A Schur complement for the three-state quantum Potts model on an open chain of four sites

The bonds ⟨ij⟩ are 1–2, 2–3, 3–4. Each site has one of three colours. A bond with equal colours has energy J, and each change of one site's colour has amplitude −h. Enclose the lowest eigenvalue E₀ for
  (a) J = 2; h = 3
  (b) J = −6; h = 1

Bounds, including intermediate ones, are rounded outwards (lower ones down, upper ones up). Percentages come from the rounded numbers as printed.

(a) No off-diagonal element is positive, so by Perron–Frobenius some ground state is nonnegative and has every symmetry. Up to the site permutation (1 4)(2 3), and renaming the colours, the amplitudes (with their weights) are ψ₁ on AAAA (3), ψ₂ on AAAB (12), ψ₃ on AABA (12), ψ₄ on AABB (6), ψ₅ on AABC (12), ψ₆ on ABAB (6), ψ₇ on ABAC (12), ψ₈ on ABBA (6), ψ₉ on ABBC (6), ψ₁₀ on ABCA (6). The weight w counts the configurations that share an amplitude. H is symmetric for the squared norm Σ wψ², and ⟨H⟩ = Σ wψ(Hψ)/Σ wψ². On the amplitudes, H acts as
  (Hψ)₁ = 6ψ₁ − 12ψ₂ − 12ψ₃
  (Hψ)₂ = −3ψ₁ + ψ₂ − 3ψ₄ − 3ψ₅ − 3ψ₆ − 3ψ₇ − 3ψ₈ − 3ψ₉
  (Hψ)₃ = −3ψ₁ − ψ₃ − 3ψ₄ − 3ψ₅ − 3ψ₆ − 3ψ₇ − 3ψ₈ − 3ψ₁₀
  (Hψ)₄ = −6ψ₂ − 6ψ₃ + 4ψ₄ − 12ψ₅
  (Hψ)₅ = −3ψ₂ − 3ψ₃ − 6ψ₄ + 2ψ₅ − 6ψ₇ − 3ψ₉ − 3ψ₁₀
  (Hψ)₆ = −6ψ₂ − 6ψ₃ − 12ψ₇
  (Hψ)₇ = −3ψ₂ − 3ψ₃ − 6ψ₅ − 6ψ₆ − 3ψ₉ − 3ψ₁₀
  (Hψ)₈ = −6ψ₂ − 6ψ₃ + 2ψ₈ − 6ψ₉ − 6ψ₁₀
  (Hψ)₉ = −6ψ₂ − 6ψ₅ − 6ψ₇ − 6ψ₈ + 2ψ₉
  (Hψ)₁₀ = −6ψ₃ − 6ψ₅ − 6ψ₇ − 6ψ₈

Single out ψ₃, which has the lowest diagonal entry. Call its index a, and write Hₐₖ for the coefficient of ψₖ in (Hψ)ₐ. The block Q of the other amplitudes has no positive off-diagonal element. So for any positive vector u, it exceeds the diagonal matrix of the ratios dₖ = (Qu)ₖ/uₖ by a sum of squares. Eliminating those amplitudes then proves H ≥ E, if E is below every dₖ and Σₖ HₐₖHₖₐ/(dₖ − E) ≤ Hₐₐ − E. With u = (1, …, 1) the ratios are −6, −20, −14, −19, −18, −21, −16, −22, −18, and E = −22.85 passes:
  36/(−6 + 22.85) + 18/(−14 + 22.85) + 9/(−19 + 22.85) + 18/(−18 + 22.85) + 9/(−21 + 22.85) + 18/(−16 + 22.85) + 18/(−18 + 22.85) ≤ 21.4234 ≤ −1 + 22.85 = 21.85.

For an upper bound, ψ = (6, 6, 7, 6, 7, 8, 8, 7, 7, 8) has Hψ = (−120, −141, −157, −138, −154, −174, −174, −154, −154, −174) and ⟨H⟩ = (−2160 − 10152 − 13188 − 4968 − 12936 − 8352 − 16704 − 6468 − 6468 − 8352)/(108 + 432 + 588 + 216 + 588 + 384 + 768 + 294 + 294 + 384) = −7479/338 ≤ −22.1272. Second-order perturbation theory, Hₐₐ − Σₖ HₐₖHₖₐ/(Hₖₖ − Hₐₐ), gives −1 − 36/7 − 18/5 − 3 − 18 − 9 − 6 − 18 ≈ −63.743, provably too low.

Hence −22.85 ≤ E₀ ≤ −22.1272, a gap of 3.3% of the trial energy's depth below the best unsymmetrized configuration (at 0). Numerically (uncertified) E₀ ≈ −22.1428, so the lower bound has 98% of the slack.

(b) Now
  (Hψ)₁ = −18ψ₁ − 4ψ₂ − 4ψ₃
  (Hψ)₂ = −ψ₁ − 13ψ₂ − ψ₄ − ψ₅ − ψ₆ − ψ₇ − ψ₈ − ψ₉
  (Hψ)₃ = −ψ₁ − 7ψ₃ − ψ₄ − ψ₅ − ψ₆ − ψ₇ − ψ₈ − ψ₁₀
  (Hψ)₄ = −2ψ₂ − 2ψ₃ − 12ψ₄ − 4ψ₅
  (Hψ)₅ = −ψ₂ − ψ₃ − 2ψ₄ − 6ψ₅ − 2ψ₇ − ψ₉ − ψ₁₀
  (Hψ)₆ = −2ψ₂ − 2ψ₃ − 4ψ₇
  (Hψ)₇ = −ψ₂ − ψ₃ − 2ψ₅ − 2ψ₆ − ψ₉ − ψ₁₀
  (Hψ)₈ = −2ψ₂ − 2ψ₃ − 6ψ₈ − 2ψ₉ − 2ψ₁₀
  (Hψ)₉ = −2ψ₂ − 2ψ₅ − 2ψ₇ − 2ψ₈ − 6ψ₉
  (Hψ)₁₀ = −2ψ₃ − 2ψ₅ − 2ψ₇ − 2ψ₈

Single out ψ₁. With u = (2, 1, 2, 1, 1, 1, 1, 1, 1) the ratios are −33/2, −14, −17, −17, −10, −9, −16, −16, −8, and E = −19.9 passes:
  4/(−33/2 + 19.9) + 4/(−14 + 19.9) ≤ 1.8545 ≤ −18 + 19.9 = 1.9.

With u = (9, 5, 6, 3, 2, 2, 3, 3, 2) the ratios are −136/9, −53/5, −56/3, −53/3, −18, −29/2, −56/3, −52/3, −13, and E = −19.39 passes:
  4/(−136/9 + 19.39) + 4/(−53/5 + 19.39) ≤ 1.3899 ≤ −18 + 19.39 = 1.39.

For an upper bound, ψ = (28, 6, 3, 3, 1, 1, 1, 2, 1, 1) has Hψ = (−540, −115, −58, −58, −25, −22, −15, −34, −26, −14) and ⟨H⟩ = (−45360 − 8280 − 2088 − 1044 − 300 − 132 − 180 − 408 − 156 − 84)/(2352 + 432 + 108 + 54 + 12 + 6 + 12 + 24 + 6 + 6) = −4836/251 ≤ −19.2669. Second-order perturbation theory gives −18 − 4/5 − 4/11 ≈ −19.164, provably too high.

Hence −19.39 ≤ E₀ ≤ −19.2669, a gap of 9.7% of the trial energy's depth below the best unsymmetrized configuration (at −18). Numerically E₀ ≈ −19.2932, so the lower bound has 79% of the slack.